Band bottom of a square array of quantum dots with plane group p4

A particle in the infinite continuum has H = −∇²/(4π²) + V. The cell is spanned by perpendicular vectors of length 1. With centres in fractional coordinates, V = −4 in a disc of radius 0.11 centred at (1/2, 1/2); V = −4 in discs of radius 0.16 centred at (0.1, 1/4), (1/4, 0.9), (3/4, 0.1) and (0.9, 3/4); and V = 0 elsewhere. Bound its least energy E₀.

Bounds are rounded outwards (lower ones down, upper ones up), and each term in a sum's upper bound is rounded up. Percentage widths come from the printed numbers.

The discs fill f = π×0.11² ≈ 0.038013 and 4×π×0.16² ≈ 0.3217 of the cell. So ⟨V⟩ ≈ −1.43885, its variance is σ² ≈ 3.685, and −4 ≤ E₀ ≤ −1.438. Wave vectors are listed in the reciprocal basis, so exp(2πi G·r) is periodic for integers G = (h, j), and |G|² = h² + j². The ground state is periodic, and every wave but the constant has kinetic energy t = |G|² ≥ 1. Temple's bound fails, since 1 − 4 doesn't exceed ⟨V⟩. Capping all those t at 1 lowers H to 1 + V minus the projector on the constant. So E is a lower bound if 1 + V − E is positive, with harmonic mean at least 1. At E = −3.421 that mean is 1/(0.038013/0.421 + 0.3217/0.421 + 0.640287/4.421) ≈ 1.0007.

The Fourier coefficients are V(G) = Σ V f F S, where F = 2J₁(x)/x at x = 2π|G| × radius, and S is the mean of exp(−2πi G·r) over the centres. Let w sum |V(G)|² over a set of equivalent G, so that by Parseval the w total σ². Off the constant, H ≥ t − 4, so by the Schur complement any E below −3 with Σ w/(t − 4 − E) ≤ ⟨V⟩ − E is a lower bound. Try E = −3.313, with F and w calculated from unrounded values:

G | count | t | x | F | S | w | w/(t − 0.687) ≤
(1, 0) | 4 | 1 | 0.69, 1.01 | 0.941, 0.879 | −1, 0.405 | 0.39519 | 1.2626
(1, 1) | 4 | 2 | 0.98, 1.42 | 0.885, 0.768 | 1, 0 | 0.07247 | 0.0552
(2, 0) | 4 | 4 | 1.38, 2.01 | 0.779, 0.573 | 1, −0.345 | 0.07422 | 0.0225
(2, 1) | 4 | 5 | 1.55, 2.25 | 0.730, 0.488 | −1, −0.880 | 1.7625 | 0.4087
(1, 2) | 4 | 5 | 1.55, 2.25 | 0.730, 0.488 | −1, 0.071 | 0.0176 | 0.0041
(2, 2) | 4 | 8 | 1.95, 2.84 | 0.593, 0.278 | 1, −0.309 | 0.00166 | 0.0003
(3, 0) | 4 | 9 | 2.07, 3.02 | 0.551, 0.221 | −1, −0.155 | 0.0652 | 0.0079
(3, 1) | 4 | 10 | 2.19, 3.18 | 0.511, 0.170 | 1, −0.769 | 0.0327 | 0.0036
(1, 3) | 4 | 10 | 2.19, 3.18 | 0.511, 0.170 | 1, 0.769 | 0.2414 | 0.0260

The remaining 1.022, or 28% of σ², has t ≥ 13 and adds at most 0.0831. The total, 1.8740, is under ⟨V⟩ − E ≥ 1.8741, so E₀ ≥ −3.313, which beats −3.421.

Now keep all waves below t = Λ, and write [g] for a function's matrix in them. Schur's bound subtracts ([V²] − [V]²)/(Λ − 4 − E) from [V]. Capping the kinetic energy at Λ replaces [V] by [1/(Λ + V − E)]⁻¹ − Λ + E, since a positive g is at least [1/g]⁻¹. Either way, E is a lower bound if t plus that matrix has no eigenvalue below E.

waves | Λ | Ritz (upper) | Schur | capped | width/(⟨V⟩ − E₀) | time
1 | 1 | −1.43 | −4.30 | −3.43 | 251% | 5 ms
9 | 4 | −1.78 | −3.05 | −2.61 | 104% | 5 ms
21 | 8 | −2.12 | −2.47 | −2.37 | 31% | 6 ms
69 | 25 | −2.218 | −2.265 | −2.261 | 5.4% | 13 ms
193 | 64 | −2.2338 | −2.2428 | −2.2425 | 1.1% | 57 ms
593 | 193 | −2.2365 | −2.2383 | −2.2382 | 0.21% | 0.7 s

So −2.2382 ≤ E₀ ≤ −2.2365. The table's percentages take ⟨V⟩ − E₀ as 0.79765. From 69 waves on, the width falls about as Λ^−1.6. The Ritz state has kinetic energy 0.61, and 0.41% and 71% of its weight in the two sets of discs, which fill 3.8% and 32%.

Second-order perturbation theory has Σw/t ≈ 0.3952 + 0.0362 + 0.0186 + 0.3525 + 0.0035 + 0.0002 + 0.0072 + 0.0033 + 0.0241, plus at most 0.0787. Its energy, in [−2.359, −2.279], is provably too low.

At other strengths:

V scaled by | ⟨V⟩ | capped, one wave | E₀ from 193 waves
−1 | 1.439 | 0.306 | [0.8428, 0.8474]
0.25 | −0.360 | −0.600 | [−0.4158, −0.4151]
1 | −1.439 | −3.421 | [−2.2425, −2.2338]
4 | −5.755 | −15.375 | [−12.633, −12.570]